A band-filling lower bound for the Kondo lattice model on the two-leg ladder with flux π at n = 1

Spin-½ electrons move on an infinite one-dimensional lattice with sites A and B in each cell. Each site i also has a localized spin ½, labelled i′. Each cell's bonds, with the far end's cell offset in brackets, are of two types:
  α: A–A(1), with t = 1; B–B(1), with t = −1
  β (rungs): A–B, with t = 1
Each site has three bonds.

  H = −Σ_bonds t T_ij + Σ_sites J_K S_i·S_i′,

with T_ij = Σ_σ (c†_iσ c_jσ + h.c.), n_i = n_i↑ + n_i↓ and S_i the spin at i. Here J_K = 0.5. There is n = 1 electron per site, and e is the ground-state energy per site. How well does Pauli's principle for composite fermions bound e?

Bounds are rounded outwards (lower ones down, upper ones up). Gaps and percentages come from the printed numbers.

All sites are equivalent, so a ground state averaged over lattice symmetries and spin rotations has ⟨n_iσ⟩ = 1/2. Let F_i = (S_i′·σ)c_i, with σ the Pauli matrices, and y = S_i·S_i′. Summed over spin, c†F = 2y and F†F = (3/4)n_i − 2y. The mean anticommutators are 1 for c and 3/4 − 2⟨y⟩ for F, with no cross term, and ⟨y⟩ ≥ −3/4 makes the latter at most 9/4. For any μ and λ, H − (μ − 3λ/4)N is a quadratic form in (c, F), and each level ε of the hopping matrix gives it the block [[ε − μ, 0.125 + λ/2], [0.125 + λ/2, λ]]. Since 0 ≤ A†A ≤ {A, A†} for any sum A of these operators, the matching block of occupations lies between 0 and diag(1, 9/4). Its least energy f is the sum of the negative eigenvalues of that diagonal matrix times the form's block. They solve E² − τE + D = 0, with τ the product's trace and D its determinant. With both spins,
  e ≥ μ − 0.75λ + 2 avg f(ε),
where avg is the mean over the levels.

At wave number k the levels solve ε² − 3 − 2 cos 2k = 0. Let w sum the products of t over the walks of j steps from A to each site. By j:
    1: 1 on A(−1), B, A(1). Σw² = 3.
    2: 3 on A; 1 on A(−2), A(2). Σw² = 11.
    3: 4 on A(−1), A(1); 3 on B; 1 on A(−3), B(−2), B(2), A(3). Σw² = 45.
    4: 11 on A; 6 on A(−2), A(2); 1 on A(−4), A(4). Σw² = 195.
    5: 17 on A(−1), A(1); 11 on B; 7 on A(−3), A(3); 6 on B(−2), B(2); 1 on A(−5), B(−4), B(4), A(5). Σw² = 873.
    6: 45 on A; 30 on A(−2), A(2); 9 on A(−4), A(4); 1 on A(−6), A(6). Σw² = 3989.
The moment M_j = avg ε^j is (−1)^j w at the start, and M_2j = Σw². So M_2 = 3, M_4 = 11, M_6 = 45 and M_8 = 195, and odd ones vanish.

A site's |t| add up to 3, so x = ε/3 lies in [−1, 1], and any polynomial p(x) ≤ f there gives a bound. It suffices that p ≤ 0, p ≤ τ and p² − τp + D ≥ 0, which exact root isolation confirms. The mean of x^j is M_j/3^j.
  μ = 0, λ = 0: τ = ε, D = −9/256, p = −1.269x² + 1.5x − 0.464, and 0 + 2(−0.464 − 1.269 × 1/3) gives e ≥ −1.7740.
  μ = 0, λ = 0: τ = ε, D = −9/256, p = 0.548x⁴ − 1.668x² + 1.5x − 0.392, and 0 + 2(−0.392 − 1.668 × 1/3 + 0.548 × 11/81) gives e ≥ −1.7472.
  μ = 0, λ = 0: τ = ε, D = −9/256, p = −1.579x⁶ + 2.626x⁴ − 2.49x² + 1.5x − 0.292, and 0 + 2(−0.292 − 2.49 × 1/3 + 2.626 × 11/81 − 1.579 × 5/81) gives e ≥ −1.7258.
For the last, with each entry rounded from its exact value:
ε | τ | D | roots | f | p
−3 | −3.000 | −0.035 | −3.012, 0.012 | −3.012 | −3.235
−2.25 | −2.250 | −0.035 | −2.266, 0.016 | −2.266 | −2.268
−1.5 | −1.500 | −0.035 | −1.523, 0.023 | −1.523 | −1.525
−0.75 | −0.750 | −0.035 | −0.794, 0.044 | −0.794 | −0.813
0 | 0 | −0.035 | −0.188, 0.188 | −0.188 | −0.292
0.75 | 0.750 | −0.035 | −0.044, 0.794 | −0.044 | −0.063
1.5 | 1.500 | −0.035 | −0.023, 1.523 | −0.023 | −0.025
2.25 | 2.250 | −0.035 | −0.016, 2.266 | −0.016 | −0.018
3 | 3.000 | −0.035 | −0.012, 3.012 | −0.012 | −0.235

Upper bounds come from trial states. Uncorrelated sites, filled at random so as to minimize just the on-site terms, have energy −0.375. A Fermi sea among frozen local spins (hardly any net spin) gives e ≤ −1.6826. Matrix-product states of bond dimension 16, 40 and 100 give e ≤ −1.6704, −1.6871 and −1.6897. A gap is the distance from a lower bound to −1.6897, relative to the energy −0.375 + 1.6897 = 1.3147 gained over the uncorrelated sites.

Higher degrees use longer walks:
highest degree allowed | μ | λ | lower bound | gap | seconds
2 | 0 | 0 | −1.7740 | 6.4% | 0.2
4 | 0 | 0 | −1.7472 | 4.4% | 0.2
6 | 0 | 0 | −1.7258 | 2.7% | 0.2
8 | 0.05 | 0.01 | −1.7141 | 1.9% | 0.3
12 | 0.1 | 0.01 | −1.7126 | 1.7% | 0.4
16 | 0.1 | 0.01 | −1.7125 | 1.7% | 0.7
24 | 0.1 | 0.01 | −1.7125 | 1.7% | 2

Bounding the two parts of H separately gives −1.6777 for the free band (at degree 24) and −0.375 for the on-site term, or −2.0527 together, a gap of 28%. The table's last row closes 94% of that. With λ = 0, which leaves out the identity for F†F, degree 24 gives −1.7221 in place of −1.7125.

Anderson's bound instead spreads one cell of H over equivalent terms of an operator h on the sites A0 A1 B1 A2, numbered from 1, and takes its lowest level over all particle numbers. Symmetries may change signs of c, so within a type a hopping on a bond of opposite t counts with a minus sign. Sites are named by position, so B1 is site B of cell 1. The best weights round to
  h = −2(T_12 + T_24)/2 − T_23 + S_2·S_2′.
With 0, 1, 2, … electrons the lowest levels are about 0.00, −2.15, −3.496, −3.496, −3.496, −3.496, −3.496, −2.15, 0.00. The proved minimum gives e ≥ −3.4956/2 = −1.7478.
Below, n varies, and new upper bounds are from mean-field states.
n | separate parts | degree 24 | cluster | upper bound
1/4 | −0.6434 | −0.5971 | −0.8018 | −0.5550
1/2 | −1.2210 | −1.0943 | −1.5065 | −1.0418
3/4 | −1.6889 | −1.4799 | −1.6913 | −1.4094
1 | −2.0527 | −1.7125 | −1.7478 | −1.6897
The cluster never beats the degree-24 bound here.

Result: −1.7125 ≤ e ≤ −1.6897, a gap of 1.7%. The lower bound comes from band filling at degree 16, by a separate certificate that is not shown.